Raising a lower bound with T1 and T2 operators, a few at a time: 6 electrons in 5 orbitals of aminocarbene

Aminocarbene (CH₃N, SMILES [CH]N). Bond lengths in Å: C–N 1.29; N–H4 1.03. We keep 6 electrons in 5 localized RHF/6-31G* orbitals, and freeze the other 10. Filled in the mean field: 1 = σ(N–H4), 2 = π(C–N), 3 = sp(C). Empty: 4 = π*(C–N), 5 = σ*(N–H4).

Let a_p and b_p remove an up and a down electron from orbital p, and E_pq = a_p†a_q + b_p†b_q. Then H = Σ h_pq E_pq + ½ Σ (pq|rs) (E_pq E_rs − δ_qr E_ps) is defined by these rounded integrals, with h_pq = h_qp and (pq|rs) = (qp|rs) = (rs|pq). Any others are set to zero. That can drop small repulsion integrals, apart from their mean field, which we add to h. With that and the rounding, this H is only a model of the active space. Energies are in millihartree.
h11 = −3095, h22 = −2704, h33 = −2206, h44 = −2185, h55 = −2027, h13 = 88, h15 = −360, h24 = 166, h35 = 28
(11|11) = 769, (11|22) = 507, (11|33) = 253, (11|44) = 353, (11|55) = 680, (22|22) = 571, (22|33) = 340, (22|44) = 444, (22|55) = 468, (33|33) = 639, (33|44) = 507, (33|55) = 250, (44|44) = 557, (44|55) = 335, (55|55) = 664
(12|12) = 37, (13|13) = 3, (14|14) = 14, (15|15) = 170, (23|23) = 10, (24|24) = 101, (25|25) = 19, (34|34) = 63, (35|35) = 10, (45|45) = 8
(11|13) = 4, (11|15) = 59, (11|24) = −121, (11|35) = −38, (22|13) = −14, (22|15) = 122, (22|24) = −93, (22|35) = −10, (33|13) = −9, (33|15) = 40, (33|24) = 86, (33|35) = 48, (44|13) = −12, (44|15) = 73, (44|24) = 50, (44|35) = 23, (55|13) = 6, (55|15) = 16, (55|24) = −106, (55|35) = −37
(12|14) = −22, (12|23) = −3, (12|25) = 22, (12|34) = 3, (12|45) = −15, (13|15) = −16, (14|25) = −13, (14|34) = −5, (14|45) = 9, (15|24) = −45, (15|35) = 8, (23|25) = −2, (23|34) = 23, (23|45) = 3, (24|35) = 18, (25|34) = 3, (25|45) = −12, (34|45) = 4

E₀ is the lowest energy of this finite-basis H for 6 electrons with total spin 0. ⟨H⟩ is linear in the moments γ_pq = ⟨E_pq⟩ and Γ(pq|rs) = ⟨E_pq E_rs⟩ − δ_qr γ_ps, the spin-free one- and two-electron reduced density matrices (RDMs). As H is real, we can take the state to be real, with γ_pq = γ_qp and Γ(pq|rs) = Γ(rs|pq) = Γ(qp|sr). Minimizing ⟨H⟩ over all values of the moments that meet a chosen set of necessary conditions is a semidefinite program, and gives a lower bound (the variational 2-RDM method, or bootstrap).

Our operators are the excitations E_pq, the triplet excitations M_pq = √6 b_p†a_q, the singlet pairs S_pq = b_q a_p + b_p a_q, the triplet pairs T_pq = √6 a_q a_p, the hole pairs S† and T†, and c_p = √2 a_p and c†. The square roots only clear fractions. Averaging a state over all directions of its spin leaves γ and Γ unchanged, so we always do so, for trial states too. Then γ and Γ determine the averages of our operators' products, through ⟨a_p†a_q⟩ = γ_pq/2, ⟨a_p†b_r†b_s a_q⟩ = [2Γ(pq|rs) + Γ(ps|rq)]/6 and ⟨a_p†a_r†a_s a_q⟩ = [Γ(pq|rs) − Γ(ps|rq)]/6, and the same with a and b exchanged.

The N-representability conditions that we impose are:
- Sum rules, two for the number of electrons and one for the total spin: Σ γ_pp = 6, Σ_r Γ(pq|rr) = 5γ_pq and Σ_r Γ(pr|rq) = −γ_pq.
- The square O†O has ⟨O†O⟩ ≥ 0 for every real combination O of the operators in a chosen basis, so that their moment matrix ⟨A†B⟩ is positive semidefinite. It has a block for each type of operator, and the constant 1 counts as type E. Complete blocks give the P (S, T), Q (S†, T†) and G (E, M) conditions.

For a cubic operator O, the three-body terms cancel in the anticommutator {O†, O} = O†O + OO†, which we take as its square. So ⟨{O†, O}⟩ ≥ 0 is one more condition on the same moments (Erdahl). Cubic operators in the basis get blocks of their own, with entries ⟨{A†, B}⟩. The blocks Ec and Ma hold the products E_pq c_r (spin 1/2) and M_pq a_r (spin 3/2), and if complete they give the T2 condition. Sc and Ta hold S_pq c_r (spin 1/2) and T_pq a_r (spin 3/2), and give T1. Not all are independent, as S_pq c_r + S_qr c_p + S_rp c_q = 0. As in the T2′ condition, block Ec can also take linear operators L′ and L″, through ⟨(O + L′)†(O + L′) + (O + L″)(O + L″)†⟩ ≥ 0.

This H is small enough to diagonalize, so we do that first. To make a trial state, we take the main kets of the exact lowest state, and optimize and round their amplitudes. This trial state, which we don't normalize, gives an upper bound. In its kets, pq creates the singlet pair a_p†b_q† + a_q†b_p†, and pp creates a_p†b_p†.
ψ = 500|11 22 33⟩ − 52|11 22 44⟩ − 50|11 33 44⟩ − 44|22 33 55⟩ + 12|11 24 33⟩ − 9|11 24 35⟩ − 7|12 33 45⟩ + 7|15 24 33⟩ − 5|11 33 55⟩ + 5|13 22 55⟩ + 5|22 44 55⟩ + 5|33 44 55⟩ − 3|11 22 35⟩ − 3|15 33 44⟩ − 3|22 33 44⟩ − 2|11 22 55⟩ − 2|11 25 34⟩ + 2|11 35 44⟩ + 2|15 22 44⟩ + |13 24 55⟩
Its energy is U ≈ −9767.853, and its correlation energy, counted from its first ket, is 37. The orbitals hold 1.98, 1.98, 1.98, 0.05 and 0.02 electrons, each rounded separately. By the gap we mean U minus the lower bound, and by a gain or loss a rise or fall of the lower bound. We also use E₀ to judge our progress and decide when to stop.

We start with every linear and quadratic operator in the basis. The bound is then −9770.133.

At each step we look for single operators or small groups that would rule out the current minimizer, and shortlist them, mainly by cheap estimates that use ψ. We try each candidate by solving again, and keep the one that raises the bound most per operator. Those that we show or work through are picked afterwards: the winner, and a sample that favours large gains and violations. Choices are made before rounding, and ties or very near ties are broken arbitrarily. Gains, losses and computed bounds follow from the rounded gaps, so a very small gain or loss shows as zero. Moments, matrix entries, weights and other diagnostics are each rounded from unrounded values, so they can disagree in the last digits, or show as zero when small. Numbers are computed in floating point unless they are called proved. Proved bounds are rounded outwards, and the windows between them come from the printed numbers, as do percentages. By the minimizer we mean the optimal moments, taken near their analytic centre if they aren't unique.

The dual solution is a certificate: it writes ⟨H⟩ as the bound plus nonnegative terms, such as weighted squares. A term's slack is its value in ψ, so the slacks add up to the gap and show where the bound, or ψ, falls short. In a tight certificate, an operator's square can therefore have a large weight only if the operator nearly annihilates ψ. A certificate's split into squares isn't unique, so squares that we quote in different places can come from different splits. If a square averages to −v at the minimizer, forcing it up to zero should raise the bound by about kv²/2, where k is its stiffness. A new operator often gains more than that, since it allows other squares too. One extra solve gives the stiffness of every square: 1/k = gᵀ(∇²Φ)⁻¹g, where g is the gradient of that average with respect to the independent moments, and Φ = −μ Σ log det is the interior-point solver's barrier, summed over the blocks and scalar inequalities, at the central path's point with μ = gap/200.

Step 1. The gap is 2.280. We try 22 candidates, and show 9.
Terms with most slack, taking at most one from each block: the square of E24 + 0.89 E44 + 0.86 E33 − 3.06 + … with weight 162 has 0.6; the square of T15† + 0.33 T24† + 0.05 T13† + … with weight 128 has 0.30.
add | lowest eigenvector of the enlarged matrix | eigenvalue −v | eigenvector's square in ψ | k | kv²/2 | gain
E25c1 | E25c1 | −0.0030 | 0.0011 | 19000 | 0.086 | 0.087
E41c5 | E41c5 | −0.0047 | 0.0023 | 3300 | 0.036 | 0.025
M12a5, M22a4 | M22a4 + 0.2 M12a5 | −0.0033 | 0.00087 | 14000 | 0.076 | 0.090
M22a4, M33a4 | 0.9 M22a4 + 0.4 M33a4 | −0.0038 | 0.0022 | 17000 | 0.12 | 0.101
M22a5, M23a4, M42a3 | M23a4 − 0.2 M22a5 + 0.1 M42a3 | −0.012 | 0.0024 | 3700 | 0.27 | 0.248
M41a5 | M41a5 | −0.011 | 0.0028 | 6400 | 0.39 | 0.350
M52a3, M54a5 | M54a5 + 0.021 M52a3 | −0.0066 | 0.0043 | 4000 | 0.087 | 0.058
S12c5, S15c2 | 0.7 S12c5 + 0.7 S15c2 | −0.0061 | 0.00055 | 27000 | 0.50 | 0.432
S25c1 | S25c1 | −0.012 | 0.0011 | 6800 | 0.49 | 0.431
We keep S25c1, which takes three electrons from σ(N–H4), π(C–N) and σ*(N–H4).

Step 2. The gap is 1.849. We try 31 candidates, and show 11.
(a) The minimizer has Γ(44|55) = 0.023 (0.004 in ψ). For A = M41a5 and B = M11a2,
⟨{A†, A}⟩ = 3γ44 − 2Γ(11|44) + Γ(11|55) − Γ(14|41) − Γ(15|51) − 2Γ(44|55) − Γ(45|54) = −0.003
⟨{A†, B}⟩ = −Γ(12|54) − 2Γ(14|52) = −0.006, ⟨{B†, B}⟩ = 3γ11 − 3Γ(11|11) − Γ(11|22) − 2Γ(12|21) = 0.003
So O = A + 0.7B has ⟨{O†, O}⟩ = −0.010, against 0.0026 in ψ.
Adding M11a2 and M41a5 would give the enlarged matrix the lowest eigenvalue −0.0066, whose eigenvector's square has stiffness 12000, which suggests a gain of 0.26. They gain 0.158, and separately they gain 0.000 and 0.037.
(b) The minimizer has γ55 = 0.0225 (0.0195 in ψ). For A = S25c1 and B = S23c1,
⟨{A†, A}⟩ = 4 − 2γ11 − 2γ22 − 2γ55 + Γ(11|22) + Γ(11|55) + 2Γ(22|55) + 2Γ(25|52) = 0
⟨{A†, B}⟩ = −2γ35 + Γ(11|35) + 2Γ(22|35) + 2Γ(23|52) = −0.036, ⟨{B†, B}⟩ = 4 − 2γ11 − 2γ22 − 2γ33 + Γ(11|22) + Γ(11|33) + 2Γ(22|33) + 2Γ(23|32) = 3.88
So O = A + 0.01B has ⟨{O†, O}⟩ = −0.00033, against 0.0010 in ψ.
Adding S23c1 would give eigenvalue −0.00033 and stiffness 200000, so we expect 0.011. It gains 0.018.
(c) The minimizer has Γ(44|55) = 0.023 (0.004 in ψ). For A = E41c5,
⟨{A†, A}⟩ = 2γ44 + Γ(11|55) + 2Γ(14|41) − Γ(44|55) = −0.0037
So O = A has ⟨{O†, O}⟩ = −0.0037, against 0.0023 in ψ.
Adding E41c5 would give eigenvalue −0.0037 and stiffness 4100, so we expect 0.028. It gains 0.022.
Gains from other candidates: M11a2, M21a5 and M41a5 → 0.179; M11a2, M31a2 and M41a5 → 0.221; S14c5 → 0.046; S15c4 → 0.021; S15c4, S33c2 and S44c2 → 0.171; S25c3 → 0.018; S33c2 and S44c2 → 0.093; S45c1 → 0.039.
We keep M11a2 and M41a5. The new certificate has M11a2 in the square of M41a5 + 0.69 M11a2, with weight 23.

Step 3. The gap is 1.691. We try 51 candidates, and show 11.
Terms with most slack: the square of E45 − 0.81 E21 + 0.5 E12 + 0.43 E32 + … with weight 34 has 0.42; the square of T15† + 0.21 T24† + … with weight 134 has 0.26.
The minimizer has γ55 = 0.0223 (0.0195 in ψ) and Γ(25|52) = −0.0203 (−0.0188 in ψ; coefficient 19 in ⟨H⟩, counting every term with this moment). For A = S25c1 and B = S23c1,
⟨{A†, A}⟩ = 4 − 2γ11 − 2γ22 − 2γ55 + Γ(11|22) + Γ(11|55) + 2Γ(22|55) + 2Γ(25|52) = 0
⟨{A†, B}⟩ = −2γ35 + Γ(11|35) + 2Γ(22|35) + 2Γ(23|52) = −0.042, ⟨{B†, B}⟩ = 4 − 2γ11 − 2γ22 − 2γ33 + Γ(11|22) + Γ(11|33) + 2Γ(22|33) + 2Γ(23|32) = 3.88
So O = A + 0.01B has ⟨{O†, O}⟩ = −0.00045, against 0.0010 in ψ.
Adding S23c1 would give eigenvalue −0.00045 and stiffness 130000, so we expect 0.013. It gains 0.019.
Other candidates:
add | eigenvector | −v | in ψ | k | kv²/2 | gain
E41c5 | E41c5 | −0.0019 | 0.0023 | 4700 | 0.008 | 0.007
M21a5 | 0.9 M41a5 + 0.4 M21a5 + 0.3 M11a2 | −0.0011 | 0.0019 | 20000 | 0.012 | 0.021
M21a5, M31a2, M42a4, M51a4 | 0.8 M41a5 + 0.4 M42a4 + 0.3 M21a5 − 0.2 M31a2 + … | −0.0062 | 0.0014 | 12000 | 0.23 | 0.367
M31a2 | M41a5 − 0.2 M31a2 + 0.1 M11a2 | −0.0024 | 0.0016 | 13000 | 0.037 | 0.063
M31a2, M42a4, M51a4 | 0.7 M41a5 + 0.6 M42a4 + 0.3 M11a2 − 0.2 M31a2 + … | −0.0051 | 0.0015 | 17000 | 0.22 | 0.268
M32a5 | 0.8 M41a5 + 0.5 M11a2 − 0.06 M32a5 | −0.00026 | 0.0019 | 110000 | 0.004 | 0.007
M42a4 | 0.8 M11a2 + 0.6 M42a4 + 0.3 M41a5 | −0.0025 | 0.00075 | 4700 | 0.015 | 0.027
M54a5 | 0.8 M41a5 − 0.4 M54a5 + 0.4 M11a2 | −0.00084 | 0.0022 | 7100 | 0.003 | 0.009
S14c3 | S25c1 + 0.08 S14c3 | −0.00025 | 0.0011 | 170000 | 0.005 | 0.011
S14c5, S34c1 | 0.8 S25c1 + 0.6 S14c5 − 0.2 S34c1 | −0.0025 | 0.00073 | 18000 | 0.056 | 0.091
We keep M21a5, M31a2, M42a4 and M51a4.

Step 4. The gap is 1.324. We try 48 candidates, and show 7.
Slack in each block or other part of the certificate, leaving out any that rounds to zero: E 0.73, M 0.09, S 0.06, S† 0.12, T† 0.16, Ma 0.12, Sc 0.04.
The minimizer has Γ(12|45) = 0.0177 (0.0149 in ψ; coefficient −30 in ⟨H⟩). For A = M11a4, B = M22a4, C = M12a5 and D = M31a4,
⟨{A†, A}⟩ = 3γ11 − 3Γ(11|11) − Γ(11|44) − 2Γ(14|41) = 0.007
⟨{A†, B}⟩ = −Γ(11|22) − 2Γ(12|21) = −0.0022, ⟨{B†, B}⟩ = 3γ22 − 3Γ(22|22) − Γ(22|44) − 2Γ(24|42) = 0.002
⟨{A†, C}⟩ = Γ(12|45) − Γ(15|42) = 0.032, ⟨{B†, C}⟩ = −2Γ(12|45) − Γ(15|42) = −0.021, ⟨{C†, C}⟩ = 3γ11 − 2Γ(11|22) − 2Γ(11|55) − Γ(12|21) − Γ(15|51) + Γ(22|55) − Γ(25|52) = 0.105
⟨{A†, D}⟩ = 3γ13 − 3Γ(11|13) − 2Γ(13|44) − Γ(14|43) = −0.013, ⟨{B†, D}⟩ = −2Γ(12|23) − Γ(13|22) = 0.006, ⟨{C†, D}⟩ = 0, ⟨{D†, D}⟩ = 3γ33 − 2Γ(11|33) + Γ(11|44) − Γ(13|31) − Γ(14|41) − 2Γ(33|44) − Γ(34|43) = 0.10
So O = A − 0.9B − 0.5C + 0.2D has ⟨{O†, O}⟩ = −0.015, against 0.0050 in ψ.
Adding M11a4, M12a5, M22a4 and M31a4 would give eigenvalue −0.010 and stiffness 5100, so we expect 0.26. They gain 0.289.
Other candidates:
add | eigenvector | −v | in ψ | k | kv²/2 | gain
M11a4 | 0.8 M41a5 − 0.5 M11a4 + 0.2 M11a2 − 0.05 M31a2 + … | −0.0031 | 0.0034 | 3400 | 0.016 | 0.022
M11a4, M12a5 | 0.8 M11a4 − 0.6 M41a5 − 0.2 M12a5 − 0.08 M21a5 + … | −0.0072 | 0.0014 | 3100 | 0.080 | 0.075
M11a4, M12a5, M13a4, M22a4, M31a4 | 0.7 M11a4 − 0.5 M22a4 − 0.4 M41a5 − 0.3 M12a5 + … | −0.011 | 0.0012 | 5000 | 0.30 | 0.407
M22a4 | 0.8 M42a4 − 0.4 M11a2 + 0.3 M22a4 + 0.1 M51a4 + … | −0.00023 | 0.0027 | 15000 | <0.001 | 0.004
M43a5 | 0.7 M41a5 + 0.6 M42a4 + 0.2 M21a5 + 0.09 M43a5 + … | −0.00081 | 0.0010 | 92000 | 0.030 | 0.056
S11c4, S15c2 | 0.9 S25c1 + 0.3 S15c2 + 0.07 S11c4 | −0.00080 | 0.0013 | 110000 | 0.035 | 0.041
We keep M11a4, M12a5, M13a4, M22a4 and M31a4. Since M31a4 puts an electron into the nearly full sp(C), and its adjoint puts an electron into the nearly full σ(N–H4), both nearly annihilate ψ, and its square averages to only 0.11 there. The new certificate has M31a4 in the square of M11a4 − 0.71 M22a4 − 0.47 M21a5 + 0.17 M31a4 + …, with weight 38, and its cross terms with M31a4 supply 38 of the coefficient 176 of γ13 in ⟨H⟩.

Step 5. The gap is 0.917. We try 41 candidates, and show 8.
Terms with most slack: the square of E24 + 0.71 E44 + 0.69 E33 − 2.54 + … with weight 173 has 0.29; the square of M11a4 − 0.52 M22a4 − 0.5 M21a5 − 0.5 M42a4 + … with weight 38 has 0.07; the square of T34† + 0.33 T25† − 0.31 T14† − 0.24 T23† + … with weight 87 has 0.06.
(a) The minimizer has γ55 = 0.0216 (0.0195 in ψ) and Γ(25|52) = −0.0196 (−0.0188 in ψ; coefficient 19 in ⟨H⟩). For A = S25c1 and B = S34c1,
⟨{A†, A}⟩ = 4 − 2γ11 − 2γ22 − 2γ55 + Γ(11|22) + Γ(11|55) + 2Γ(22|55) + 2Γ(25|52) = 0
⟨{A†, B}⟩ = 2Γ(23|54) + 2Γ(24|53) = 0.0067, ⟨{B†, B}⟩ = 4 − 2γ11 − 2γ33 − 2γ44 + Γ(11|33) + Γ(11|44) + 2Γ(33|44) + 2Γ(34|43) = 0.05
So O = A − 0.1B has ⟨{O†, O}⟩ = −0.00084, against 0.00083 in ψ.
Adding S34c1 would give eigenvalue −0.0010 and stiffness 42000, so we expect 0.021. It gains 0.029.
(b) The minimizer has γ55 = 0.0216 (0.0195 in ψ) and Γ(13|51) = 0.020 (0.014 in ψ; coefficient −32 in ⟨H⟩). For A = S55c1 and B = S13c5,
⟨{A†, A}⟩ = 8 − 4γ11 − 8γ55 + 4Γ(11|55) + 4Γ(55|55) = −0.0005
⟨{A†, B}⟩ = 2γ35 − 2Γ(11|35) − 2Γ(13|51) − 2Γ(35|55) = −0.0067, ⟨{B†, B}⟩ = 4 − 2γ11 − 2γ33 − 2γ55 + 2Γ(11|33) + Γ(11|55) + 2Γ(13|31) + Γ(33|55) = 0.007
So O = A + 0.6B has ⟨{O†, O}⟩ = −0.0060, against 0.0032 in ψ.
Adding S13c5 and S55c1 would give eigenvalue −0.0045 and stiffness 7300, so we expect 0.074. They gain 0.070, and separately they gain 0.000 and 0.001.
(c) The minimizer has γ35 = −0.020 (−0.014 in ψ; coefficient 56 in ⟨H⟩). For A = M31a5 and B = M51a5,
⟨{A†, A}⟩ = 3γ33 − 2Γ(11|33) + Γ(11|55) − Γ(13|31) − Γ(15|51) − 2Γ(33|55) − Γ(35|53) = −0.0011
⟨{A†, B}⟩ = 3γ35 − 2Γ(11|35) − Γ(13|51) − 3Γ(35|55) = −0.0074, ⟨{B†, B}⟩ = 3γ55 − Γ(11|55) − 2Γ(15|51) − 3Γ(55|55) = 0.011
So O = A + 0.5B has ⟨{O†, O}⟩ = −0.0058, against 0.0028 in ψ.
Adding M31a5 and M51a5 would give eigenvalue −0.0047 and stiffness 9000, so we expect 0.10. They gain 0.104, and separately they gain 0.005 and 0.000.
Gains from other candidates: M31a5, M42a5 and M51a5 → 0.131; M52a5 → 0.004; S13c4 → 0.010; S14c3 → 0.010; S15c4 → 0.005.
We keep M31a5 and M51a5. The new certificate has M51a5 in the square of M31a5 + 0.34 M51a5, with weight 36, and its cross terms with M51a5 supply −48 of the coefficient −76 of Γ(11|35) in ⟨H⟩.

Step 6. The gap is 0.813. We try 51 candidates, and show 7.
Gains from some candidates: M41a3 → 0.033; M42a5 → 0.027; M44a5 → 0.009; S22c3, S24c3 and S44c3 → 0.031; S25c3 → 0.014; S34c1 → 0.012; S45c1 → 0.004.
A larger group can help where its members can't. So when progress is slow, we may also add many of a block's operators at once, and repeatedly drop those that the certificate needs least. Of the groups along the way that are small enough for one step (never over 14) and keep over 15% of the gain that the pruning starts with, we take the one that gains most per operator. Blocks that are hardly violated or lack fewer than four operators are left out. A dash means that the operators added gain too little to be worth pruning, or that pruning left no such group. In block Ec the pruning starts from only 64 of the missing operators.
block | lowest eigenvalue if complete | missing operators | gain from all | group left by pruning | its gain | per operator
Ec | −0.011 | 135 | 0.741 | – | – | –
Ma | −0.0062 | 37 | 0.578 | M11a5, M21a4, M22a5, M23a4, M32a4, M42a3, M51a2, M51a3, M54a5 | 0.263 | 0.029
Sc | −0.0074 | 49 | 0.357 | S11c3, S22c1, S22c3, S24c1, S34c1, S35c1, S44c3, S45c1, S55c1, S55c2 | 0.120 | 0.012
We keep M41a3, which takes two electrons from σ(N–H4) and sp(C) and puts one into π*(C–N).

Step 7. The gap is 0.780. We try 51 candidates, and show 11.
For A = M22a4, B = M11a4 and C = M33a4,
⟨{A†, A}⟩ = 3γ22 − 3Γ(22|22) − Γ(22|44) − 2Γ(24|42) = 0.00363
⟨{A†, B}⟩ = −Γ(11|22) − 2Γ(12|21) = −0.00616, ⟨{B†, B}⟩ = 3γ11 − 3Γ(11|11) − Γ(11|44) − 2Γ(14|41) = 0.01122
⟨{A†, C}⟩ = −Γ(22|33) − 2Γ(23|32) = −0.00172, ⟨{B†, C}⟩ = −Γ(11|33) − 2Γ(13|31) = −0.0010, ⟨{C†, C}⟩ = 3γ33 − 3Γ(33|33) − Γ(33|44) − 2Γ(34|43) = 0.0098
So O = A + 0.6B + 0.2C has ⟨{O†, O}⟩ = −0.00026, against 0.00031 in ψ.
Adding M33a4 would give eigenvalue −0.00042 and stiffness 140000, so we expect 0.012. It gains 0.017.
Other candidates:
add | eigenvector | −v | in ψ | k | kv²/2 | gain
M12a3 | 0.8 M11a2 + 0.4 M11a4 + 0.2 M42a4 − 0.2 M12a3 + … | −0.00077 | 0.00044 | 60000 | 0.018 | 0.026
M14a5 | 0.8 M22a4 − 0.3 M42a4 + 0.2 M12a5 + 0.008 M14a5 + … | −0.00018 | 0.00047 | 120000 | 0.002 | 0.007
M23a5, M32a3, M32a5, M51a2 | 0.6 M32a5 + 0.5 M23a5 − 0.3 M31a4 − 0.3 M21a5 + … | −0.0045 | 0.0023 | 4300 | 0.044 | 0.106
M23a5, M32a5 | 0.5 M22a4 + 0.5 M32a5 + 0.5 M23a5 − 0.3 M41a5 + … | −0.0027 | 0.0018 | 4000 | 0.015 | 0.035
M32a3 | 0.8 M11a2 + 0.5 M42a4 + 0.4 M11a4 − 0.1 M32a3 + … | −0.00016 | 0.00053 | 220000 | 0.003 | 0.006
M51a2 | 0.6 M11a2 + 0.6 M42a4 − 0.3 M11a4 − 0.014 M51a2 + … | −0.00046 | 0.00092 | 140000 | 0.015 | 0.026
M52a3 | 0.8 M22a4 + 0.5 M11a4 + 0.3 M13a4 − 0.014 M52a3 + … | −0.00047 | 0.00056 | 41000 | 0.005 | 0.007
S13c4 | S25c1 + 0.06 S13c4 | −0.00018 | 0.0010 | 170000 | 0.003 | 0.005
S34c1 | S25c1 − 0.1 S34c1 | −0.00072 | 0.00089 | 46000 | 0.012 | 0.016
S45c1 | S25c1 − 0.1 S45c1 | −0.00017 | 0.0010 | 130000 | 0.002 | 0.004
We keep M23a5, M32a3, M32a5 and M51a2.

Step 8. The gap is 0.674. We try 50 candidates.
Terms with most slack: the square of E24 − 0.39 E15 + 0.35 E33 − 1.18 + … with weight 177 has 0.16; the square of M31a5 + 0.3 M51a5 with weight 34 has 0.07.
As a check, we then solve for each operator not yet in block Ma, with these gains: M11a3 → 0.001; M11a5 → 0.001; M12a3 → 0.031; M12a4 → 0.000; M13a5 → 0.006; M14a5 → 0.004; M21a2 → 0.000; M21a3 → 0.009; M21a4 → 0.000; M22a3 → 0.000; M22a5 → 0.013; M23a4 → 0.000; M24a5 → 0.005; M31a3 → 0.013; M32a4 → 0.001; M33a4 → 0.042; M33a5 → 0.000; M34a5 → 0.021; M41a2 → 0.001; M41a4 → 0.008; M42a3 → 0.000; M42a5 → 0.013; M43a4 → 0.000; M43a5 → 0.022; M44a5 → 0.018; M51a3 → 0.000; M52a3 → 0.008; M52a4 → 0.000; M52a5 → 0.000; M53a4 → 0.019; M53a5 → 0.001; M54a5 → 0.042.
The best of these is also the best of our candidates. We keep M33a4, which takes two electrons from sp(C) and π*(C–N) and puts one into sp(C).

Step 9. The gap is 0.632. We try 30 candidates, and show 10.
Slack by part: E 0.23, M 0.02, S 0.02, S† 0.07, T† 0.04, Ma 0.25.
The minimizer has γ35 = −0.0156 (−0.0140 in ψ; coefficient 56 in ⟨H⟩). For A = M31a5, B = M51a5 and C = M13a5,
⟨{A†, A}⟩ = 3γ33 − 2Γ(11|33) + Γ(11|55) − Γ(13|31) − Γ(15|51) − 2Γ(33|55) − Γ(35|53) = 0.00065
⟨{A†, B}⟩ = 3γ35 − 2Γ(11|35) − Γ(13|51) − 3Γ(35|55) = −0.00237, ⟨{B†, B}⟩ = 3γ55 − Γ(11|55) − 2Γ(15|51) − 3Γ(55|55) = 0.0086
⟨{A†, C}⟩ = −3Γ(13|13) = −0.0055, ⟨{B†, C}⟩ = −3Γ(13|15) = 0.0036, ⟨{C†, C}⟩ = 3γ11 − 2Γ(11|33) − 2Γ(11|55) − Γ(13|31) − Γ(15|51) + Γ(33|55) − Γ(35|53) = 0.097
So O = A + 0.3B + 0.05C has ⟨{O†, O}⟩ = −0.00020, against 0.0018 in ψ.
Adding M13a5 would give eigenvalue −0.00020 and stiffness 210000, so we expect 0.004. It gains 0.006.
Other candidates:
add | eigenvector | −v | in ψ | k | kv²/2 | gain
M12a3 | 0.6 M11a2 + 0.5 M11a4 − 0.3 M32a5 − 0.1 M12a3 + … | −0.00057 | 0.00061 | 110000 | 0.018 | 0.039
M21a3 | 0.5 M22a4 − 0.4 M31a2 + 0.3 M41a5 − 0.3 M21a3 + … | −0.00089 | 0.00047 | 14000 | 0.006 | 0.019
M24a5 | 0.9 M31a5 + 0.3 M51a5 + 0.005 M24a5 | −0.00013 | 0.0017 | 230000 | 0.002 | 0.004
M31a3 | 0.9 M31a5 − 0.5 M31a3 − 0.05 M51a5 | −0.0014 | 0.0017 | 9700 | 0.010 | 0.018
M34a5 | 0.7 M32a5 + 0.6 M23a5 − 0.4 M31a4 + 0.017 M34a5 + … | −0.0010 | 0.0011 | 45000 | 0.023 | 0.029
M43a5 | 0.6 M32a5 + 0.5 M23a5 + 0.4 M41a5 + 0.1 M43a5 + … | −0.00093 | 0.0013 | 59000 | 0.026 | 0.029
M53a4 | 0.6 M11a4 + 0.4 M32a5 + 0.4 M23a5 + 0.08 M53a4 + … | −0.00028 | 0.00076 | 99000 | 0.004 | 0.015
S22c3, S24c3, S44c3 | 0.9 S44c3 + 0.4 S24c3 + 0.08 S22c3 | −0.0025 | 0.0012 | 7300 | 0.023 | 0.025
S25c3, S34c1 | S25c1 + 0.1 S25c3 − 0.08 S34c1 | −0.00030 | 0.00039 | 88000 | 0.004 | 0.005
We keep M12a3, which takes two electrons from π(C–N) and sp(C) and puts one into σ(N–H4). Since M12a3 puts an electron into the nearly full σ(N–H4), and its adjoint puts an electron into the nearly full sp(C), both nearly annihilate ψ, and its square averages to only 0.048 there.

Step 10. The gap is 0.593. We try 29 candidates, and show 7.
add | eigenvector | −v | in ψ | k | kv²/2 | gain
M22a5 | 0.9 M31a5 + 0.3 M51a5 − 0.2 M22a5 | −0.00047 | 0.0014 | 170000 | 0.019 | 0.017
M24a5 | 0.9 M31a5 + 0.3 M51a5 + 0.005 M24a5 | −0.00013 | 0.0017 | 250000 | 0.002 | 0.004
M31a3 | 0.9 M31a5 − 0.5 M31a3 − 0.03 M51a5 | −0.0013 | 0.0017 | 10000 | 0.008 | 0.016
M34a5 | 0.7 M32a5 + 0.6 M23a5 − 0.3 M31a4 + 0.017 M34a5 + … | −0.0011 | 0.0010 | 45000 | 0.027 | 0.034
M43a5 | 0.6 M32a5 + 0.5 M23a5 + 0.4 M41a5 + 0.1 M43a5 + … | −0.0010 | 0.0013 | 63000 | 0.032 | 0.032
S22c3, S24c3, S44c3 | 0.9 S44c3 + 0.4 S24c3 + 0.08 S22c3 | −0.0025 | 0.0012 | 6600 | 0.021 | 0.019
S25c3, S34c1 | S25c1 + 0.1 S25c3 − 0.08 S34c1 | −0.000080 | 0.00039 | 87000 | <0.001 | 0.000
We keep M34a5, which takes two electrons from π*(C–N) and σ*(N–H4) and puts one into sp(C).

Step 11. The gap is 0.559. We try 28 candidates, and show 6.
Gains from some candidates: M21a3 → 0.009; M31a3, M42a5 and M44a5 → 0.039; M41a4 → 0.002; M43a5 → 0.019; M52a3 → 0.019; S22c3, S24c3 and S44c3 → 0.017.
We again add many operators at once and prune them. In block Ec the pruning starts from only 64 of the missing operators.
block | lowest eigenvalue if complete | missing operators | gain from all | group left by pruning | its gain | per operator
Ec | −0.0049 | 135 | 0.487 | – | – | –
Ma | −0.0042 | 29 | 0.324 | M22a5, M23a4, M32a4, M42a3, M51a3 | 0.098 | 0.020
Sc | −0.0041 | 49 | 0.231 | S11c3, S11c5, S22c1, S35c1, S55c1 | 0.063 | 0.013
We keep M22a5, M23a4, M32a4, M42a3 and M51a3.

Step 12. The gap is 0.461. We try 26 candidates, and show 8.
Slack by part: E 0.169, M 0.028, S 0.010, S† 0.068, T† 0.016, Ma 0.170.
Terms with most slack: the square of E24 − 0.95 E15 + 0.26 E35 − 0.48 + … with weight 142 has 0.11; the square of M41a5 + 0.81 M11a2 + 0.78 M11a4 + 0.42 M22a4 + … with weight 54 has 0.06.
(a) The minimizer has γ24 = 0.0426 (0.0415 in ψ; coefficient 332 in ⟨H⟩). For A = M23a4, B = M43a4, C = M42a3 and D = M51a3,
⟨{A†, A}⟩ = 3γ22 − 2Γ(22|33) − 2Γ(22|44) − Γ(23|32) − Γ(24|42) + Γ(33|44) − Γ(34|43) = 0.06258
⟨{A†, B}⟩ = 3γ24 − Γ(23|34) − 2Γ(24|33) − 3Γ(24|44) = 0.01951, ⟨{B†, B}⟩ = 3γ44 − Γ(33|44) − 2Γ(34|43) − 3Γ(44|44) = 0.0150
⟨{A†, C}⟩ = 3Γ(24|24) = −0.5901, ⟨{B†, C}⟩ = Γ(23|34) − Γ(24|33) + 3Γ(24|44) = −0.1458, ⟨{C†, C}⟩ = 3γ44 + Γ(22|33) − 2Γ(22|44) − Γ(23|32) − Γ(24|42) − 2Γ(33|44) − Γ(34|43) = 5.846
⟨{A†, D}⟩ = 2Γ(14|25) + Γ(15|24) = 0.0883, ⟨{B†, D}⟩ = 2Γ(14|45) + Γ(15|44) = 0.001, ⟨{C†, D}⟩ = −2Γ(12|45) − Γ(15|42) = −0.016, ⟨{D†, D}⟩ = 3γ55 + Γ(11|33) − 2Γ(11|55) − Γ(13|31) − Γ(15|51) − 2Γ(33|55) − Γ(35|53) = 5.88
So O = A − 0.4B + 0.09C − 0.015D has ⟨{O†, O}⟩ = −0.00027, against 0.0011 in ψ.
Adding M43a4 would give eigenvalue −0.00047 and stiffness 44000, so we expect 0.005. It gains 0.019.
(b) The minimizer has γ44 = 0.0467 (0.0454 in ψ) and γ24 = 0.0426 (0.0415 in ψ; coefficient 332 in ⟨H⟩). For A = S44c3, B = S24c3 and C = S22c3,
⟨{A†, A}⟩ = 8 − 4γ33 − 8γ44 + 4Γ(33|44) + 4Γ(44|44) = 0.0811
⟨{A†, B}⟩ = −4γ24 + 2Γ(24|33) + 4Γ(24|44) = −0.0260, ⟨{B†, B}⟩ = 4 − 2γ22 − 2γ33 − 2γ44 + Γ(22|33) + 2Γ(22|44) + 2Γ(24|42) + Γ(33|44) = 0.016
⟨{A†, C}⟩ = 4Γ(24|24) = −0.787, ⟨{B†, C}⟩ = −4γ24 + 4Γ(22|24) + 2Γ(24|33) = 0.194, ⟨{C†, C}⟩ = 8 − 8γ22 − 4γ33 + 4Γ(22|22) + 4Γ(22|33) = 7.79
So O = A + 0.5B + 0.09C has ⟨{O†, O}⟩ = −0.0020, against 0.0017 in ψ.
Adding S22c3, S24c3 and S44c3 would give eigenvalue −0.0016 and stiffness 12000, so we expect 0.015. They gain 0.016, though none of them helps alone.
Gains from other candidates: M21a4, M22a3 and M24a5 → 0.059; M22a3 → 0.034; M31a3 → 0.021; M33a5 → 0.001; M43a5 → 0.023; M44a5 → 0.005.
We keep M22a3, which takes two electrons from π(C–N) and sp(C) and puts one into π(C–N).

In tables, O combines the new operators, and perhaps some already in the basis, so that its square has a negative average at the minimizer.

Steps 13 to 16, showing only what we keep:
step | gap | add | O | ⟨{O†, O}⟩ | in ψ | gain
13 | 0.427 | M43a5 | M41a5 + 0.3 M11a2 + 0.2 M21a5 − 0.2 M31a2 + 0.12 M43a5 − 0.014 M34a5 | −0.00022 | 0.00041 | 0.026
14 | 0.401 | M21a4 | M31a5 − 0.4 M22a5 − 0.4 M32a4 + 0.4 M51a5 + 0.1 M21a4 + 0.05 M42a3 | −0.00026 | 0.00093 | 0.015
15 | 0.386 | M11a5 | M11a5 + 0.3 M31a5 + 0.2 M51a5 + 0.15 M21a4 − 0.01 M51a3 | −0.00049 | 0.00021 | 0.021
16 | 0.365 | M52a3 | (no short one found with round coefficients and a sizeable violation) | – | – | 0.014

Step 17. The gap is 0.351. We try 23 candidates, and show 4.
Gains from some candidates: M11a3 → 0.008; M13a5 → 0.005; M21a2 → 0.005; M24a5 → 0.011.
We again add many operators at once and prune them. In block Ec the pruning starts from only 64 of the missing operators.
block | lowest eigenvalue if complete | missing operators | gain from all | group left by pruning | its gain | per operator
Ec | −0.0032 | 135 | 0.279 | – | – | –
Ma | −0.0022 | 19 | 0.116 | M24a5, M44a5 | 0.028 | 0.014
Sc | −0.0021 | 49 | 0.046 | S11c3, S11c5, S22c1, S22c5, S24c1, S35c1, S55c1 | 0.012 | 0.0017
We keep M24a5 and M44a5.

Step 18, showing only what we keep:
step | gap | add | O | ⟨{O†, O}⟩ | in ψ | gain
18 | 0.323 | M11a3, M31a3 | M31a3 − 0.7 M31a5 + 0.6 M11a3 + 0.1 M22a5 | −0.00063 | 0.00085 | 0.024

At step 2 we also tried adding many operators at once and pruning them, but got no better small group. With 36 operators added, the bound is −9768.152 and the gap is 0.299. We stop here to keep the program small.

To judge what completing one block would gain, we can add up kv²/2 over the negative eigenvectors that it would have at the last minimizer:
block | lowest eigenvalue | Σ kv²/2 | gain
Ec | −0.0024 | 0.46 | 0.227
Ma | −0.00078 | 0.030 | 0.064
Sc | −0.0018 | 0.030 | 0.048
Ta | 0 | 0 | 0.000
Completing every cubic block would leave a gap of 0.071.

Call an orbital full if it holds over 1.5 electrons in ψ, empty if under 0.5, and otherwise half-full. This is what the bound loses when a whole class of operators is taken out of the basis, leaving aside the constant and any linear operators:
block | takes electrons from | puts them into | operators | loss
Ma | full, full | full | 7 | 0.328
Ma | empty, full | full | 15 | 0.985
Ma | empty, empty | full | 2 | 0.054
Ma | full, full | empty | 5 | 0.196
Ma | empty, full | empty | 5 | 0.409
Ma | empty, empty | empty | 1 | 0.019
Sc | empty, full, full | – | 1 | 0.000

The sum-of-squares certificate for the conditions that we chose, rounded to rational numbers and verified in exact arithmetic, proves E₀ ≥ −9768.152. These are some of its main squares:
weight | operator | slack
135 | M11a4 + 0.57 M22a4 + 0.45 M11a2 + 0.39 M33a4 + … | 0.036
83 | M41a5 + 0.55 M21a5 + 0.39 M11a2 + 0.21 M22a4 + … | 0.010
73 | M31a5 + 0.5 M23a4 − 0.38 M32a4 + 0.32 M44a5 + … | 0.023
39 | M11a5 + 0.33 M23a4 + 0.24 M31a3 + 0.21 M51a5 + … | 0.004
20 | M31a3 − 0.93 M44a5 + 0.85 M11a3 − 0.66 M23a4 + … | 0.012
14 | M32a5 + 0.88 M23a5 − 0.48 M11a2 − 0.45 M42a4 + … | 0.013

With the trial state, we have proved −9768.152 ≤ E₀ ≤ −9767.852, a window of 0.300, or 0.81% of ψ's correlation energy. Our earlier diagonalization gave E₀ ≈ −9767.907, so the lower bound is off by 0.245 and the upper by 0.055.